A Robin wall in a linear-plus-quartic potential

(a) A particle on x > 0, with ψ′(0) = −(1/4)ψ(0), has H = −d²/dx² + V with V = x⁴ + x/2 (ħ²/2m = 1). Enclose its lowest energy E₀.
(b) A particle on x > 0, with ψ′(0) = −2ψ(0), has H = −d²/dx² + V with V = x⁴ + x/2 (ħ²/2m = 1). Enclose its lowest energy E₀.
(c) A particle on x > 0, with ψ′(0) = −3ψ(0), has H = −d²/dx² + V with V = x⁴ + x/2 (ħ²/2m = 1). Enclose its lowest energy E₀.

Bounds are rounded outwards (lower ones down, upper ones up). Gaps and percentages come from the rounded numbers as printed.

(a) The energy is ∫(ψ′² + Vψ²) − (1/4)ψ(0)². Completing the square with any W gives ∫((ψ′ + Wψ)² + Uψ²), with U = V + W′ − W², plus a boundary term. The boundary term is (W(0) − 1/4)ψ(0)², so W(0) = 1/4 gives E₀ ≥ inf U.

For W = 1/4, U = x⁴ + x/2 − 1/16, and
  U + 1/16 = x⁴ + x/2 ≥ 0
so E₀ ≥ −1/16 > −0.063.

With W = 1/4 + ax, inf U is largest near a = 0.899. For W = 1/4 + x, U = x⁴ + x/2 + 1 − (x² + x/2 + 1/16), and
  U − 11/16 = x⁴ − x² + 1/4 = (x² − 1/2)² ≥ 0
so E₀ ≥ 11/16 > 0.687.

With W = 1/4 + ax + bx², inf U is largest near a = 0.901 and b = 0.304. For W = 1/4 + 9x/10 + 3x²/10, U = x⁴ + x/2 + 3x/5 + 9/10 − (9x⁴/100 + 27x³/50 + 24x²/25 + 9x/20 + 1/16), and
  U − 67/80 = 91x⁴/100 − 27x³/50 − 24x²/25 + 13x/20 = x(x − 4/5)²(91x/100 + 2033/7250) + (2304/3625)x(x − 413/480)² ≥ 0
so E₀ ≥ 67/80 > 0.837.

Upper bound. In this form of the energy a trial state needs no condition at 0. Take ψ = (1 + 3x)φ with φ = e^(−5x/2), so that ψ′/φ = 1/2 − 15x/2. Averaging over the normalized φ², ⟨xⁿ⁺¹⟩/⟨xⁿ⟩ = (n + 1)/5, so ⟨x⟩ = 1/5, ⟨x²⟩ = 2/25, ⟨x³⟩ = 6/125, ⟨x⁴⟩ = 24/625, ⟨x⁵⟩ = 24/625 and ⟨x⁶⟩ = 144/3125. Then
  norm = ⟨9x² + 6x + 1⟩ = 18/25 + 6/5 + 1 = 73/25
  kinetic = ⟨225x²/4 − 15x/2 + 1/4⟩ = 9/2 − 3/2 + 1/4 = 13/4
  potential = ⟨9x⁶ + 6x⁵ + x⁴ + 9x³/2 + 3x² + x/2⟩ = 1296/3125 + 144/625 + 24/625 + 27/125 + 6/25 + 1/10 = 7747/6250
Also ψ(0)²/∫φ² = 5, so E₀ ≤ (13/4 + 7747/6250 − 5/4)/(73/25) = 20247/18250 < 1.110.

Take ψ = (1 + 5x/2 + 5x²)φ with φ = e^(−3x), so that ψ′/φ = −15x² + 5x/2 − 1/2. Averaging over the normalized φ², ⟨xⁿ⁺¹⟩/⟨xⁿ⟩ = (n + 1)/6, so ⟨x⟩ = 1/6, ⟨x²⟩ = 1/18, ⟨x³⟩ = 1/36, ⟨x⁴⟩ = 1/54, ⟨x⁵⟩ = 5/324, ⟨x⁶⟩ = 5/324, ⟨x⁷⟩ = 35/1944 and ⟨x⁸⟩ = 35/1458. Then
  norm = ⟨25x⁴ + 25x³ + 65x²/4 + 5x + 1⟩ = 25/54 + 25/36 + 65/72 + 5/6 + 1 = 841/216
  kinetic = ⟨225x⁴ − 75x³ + 85x²/4 − 5x/2 + 1/4⟩ = 25/6 − 25/12 + 85/72 − 5/12 + 1/4 = 223/72
  potential = ⟨25x⁸ + 25x⁷ + 65x⁶/4 + 35x⁵/2 + 27x⁴/2 + 65x³/8 + 5x²/2 + x/2⟩ = 875/1458 + 875/1944 + 325/1296 + 175/648 + 1/4 + 65/288 + 5/36 + 1/12 = 52931/23328
Also ψ(0)²/∫φ² = 6, so E₀ ≤ (223/72 + 52931/23328 − 3/2)/(841/216) = 90191/90828 < 0.993.

So 0.837 ≤ E₀ ≤ 0.993, a gap of 16% of the height above the sum of min V and the bare contact level (1.00). Numerically (uncertified) E₀ ≈ 0.9413. On the same scale the lower bounds −0.063, 0.687 and 0.837 miss it by 100%, 25% and 10%, and the upper bounds 1.110 and 0.993 by 17% and 5.2%.

(b) The energy is ∫(ψ′² + Vψ²) − 2ψ(0)². The boundary term is (W(0) − 2)ψ(0)², so W(0) = 2 gives E₀ ≥ inf U.

For W = 2, U = x⁴ + x/2 − 4, and
  U + 4 = x⁴ + x/2 ≥ 0
so E₀ ≥ −4.

With W = 2 + ax, inf U is largest near a = 0.138. For W = 2 + x/6, U = x⁴ + x/2 + 1/6 − (x²/36 + 2x/3 + 4), and
  U + 3497/900 = x⁴ − x²/36 − x/6 + 47/900 = (x − 2/5)²(x² + 4x/5 + 64/225) + (151/900)(x − 1/5)² ≥ 0
so E₀ ≥ −3497/900 > −3.886.

With W = 2 + ax + bx², inf U is largest near a = 0.150 and b = 0.149. For W = 2 + 3x/20 + 3x²/20, U = x⁴ + x/2 + 3x/10 + 3/20 − (9x⁴/400 + 9x³/200 + 249x²/400 + 3x/5 + 4), and
  U + 771/200 = x(x − 1/2)²(391x/400 + 373/400) + (21/320)(x − 53/210)² + 551/672000 ≥ 0
so E₀ ≥ −771/200 = −3.855.

Upper bound. Take ψ = (1 + 9x/8)φ with φ = e^(−3x), so that ψ′/φ = −27x/8 − 15/8. Averaging over the normalized φ², ⟨xⁿ⁺¹⟩/⟨xⁿ⟩ = (n + 1)/6, so ⟨x⟩ = 1/6, ⟨x²⟩ = 1/18, ⟨x³⟩ = 1/36, ⟨x⁴⟩ = 1/54, ⟨x⁵⟩ = 5/324 and ⟨x⁶⟩ = 5/324. Then
  norm = ⟨81x²/64 + 9x/4 + 1⟩ = 9/128 + 3/8 + 1 = 185/128
  kinetic = ⟨729x²/64 + 405x/32 + 225/64⟩ = 81/128 + 135/64 + 225/64 = 801/128
  potential = ⟨81x⁶/64 + 9x⁵/4 + x⁴ + 81x³/128 + 9x²/8 + x/2⟩ = 5/256 + 5/144 + 1/54 + 9/512 + 1/16 + 1/12 = 3265/13824
Also ψ(0)²/∫φ² = 6, so E₀ ≤ (801/128 + 3265/13824 − 12)/(185/128) = −15223/3996 < −3.809.

So −3.855 ≤ E₀ ≤ −3.809, a gap of 25% of the height above the sum of min V and the bare contact level (0.181). Numerically (uncertified) E₀ ≈ −3.8186. On the same scale the lower bounds −4.000, −3.886 and −3.855 miss it by 100%, 37% and 20%, and the upper by 5.3%.

(c) The energy is ∫(ψ′² + Vψ²) − 3ψ(0)². The boundary term is (W(0) − 3)ψ(0)², so W(0) = 3 gives E₀ ≥ inf U.

For W = 3, U = x⁴ + x/2 − 9, and
  U + 9 = x⁴ + x/2 ≥ 0
so E₀ ≥ −9.

With W = 3 + ax, inf U is largest near a = 0.0860. For W = 3 + 7x/80, U = x⁴ + x/2 + 7/80 − (49x²/6400 + 21x/40 + 9), and
  U + 17833/2000 = x⁴ − 49x²/6400 − x/40 + 1/250 = (x − 1/5)²(x² + 3x/8 + 1/10) + x³/40 + 3x²/1280 ≥ 0
so E₀ ≥ −17833/2000 = −8.9165.

With W = 3 + ax + bx², inf U is largest near a = 0.0889 and b = 0.0518. For W = 3 + 7x/80 + x²/20, U = x⁴ + x/2 + x/10 + 7/80 − (x⁴/400 + 7x³/800 + 1969x²/6400 + 21x/40 + 9), and
  U + 713/80 = x(x − 1/3)²(399x/400 + 21/32) + 73x²/3840 + x/480 ≥ 0
so E₀ ≥ −713/80 = −8.9125.

Upper bound. Take ψ = (1 + x/2)φ with φ = e^(−7x/2), so that ψ′/φ = −7x/4 − 3. Averaging over the normalized φ², ⟨xⁿ⁺¹⟩/⟨xⁿ⟩ = (n + 1)/7, so ⟨x⟩ = 1/7, ⟨x²⟩ = 2/49, ⟨x³⟩ = 6/343, ⟨x⁴⟩ = 24/2401, ⟨x⁵⟩ = 120/16807 and ⟨x⁶⟩ = 720/117649. Then
  norm = ⟨x²/4 + x + 1⟩ = 1/98 + 1/7 + 1 = 113/98
  kinetic = ⟨49x²/16 + 21x/2 + 9⟩ = 1/8 + 3/2 + 9 = 85/8
  potential = ⟨x⁶/4 + x⁵ + x⁴ + x³/8 + x²/2 + x/2⟩ = 180/117649 + 120/16807 + 24/2401 + 3/1372 + 1/49 + 1/14 = 53031/470596
Also ψ(0)²/∫φ² = 7, so E₀ ≤ (85/8 + 53031/470596 − 21)/(113/98) < −8.9000.

So −8.9125 ≤ E₀ ≤ −8.9000, a gap of 13% of the height above the sum of min V and the bare contact level (0.0992). Numerically (uncertified) E₀ ≈ −8.90081. On the same scale the lower bounds −9.0000, −8.9165 and −8.9125 miss it by 100%, 16% and 12%, and the upper by 0.82%.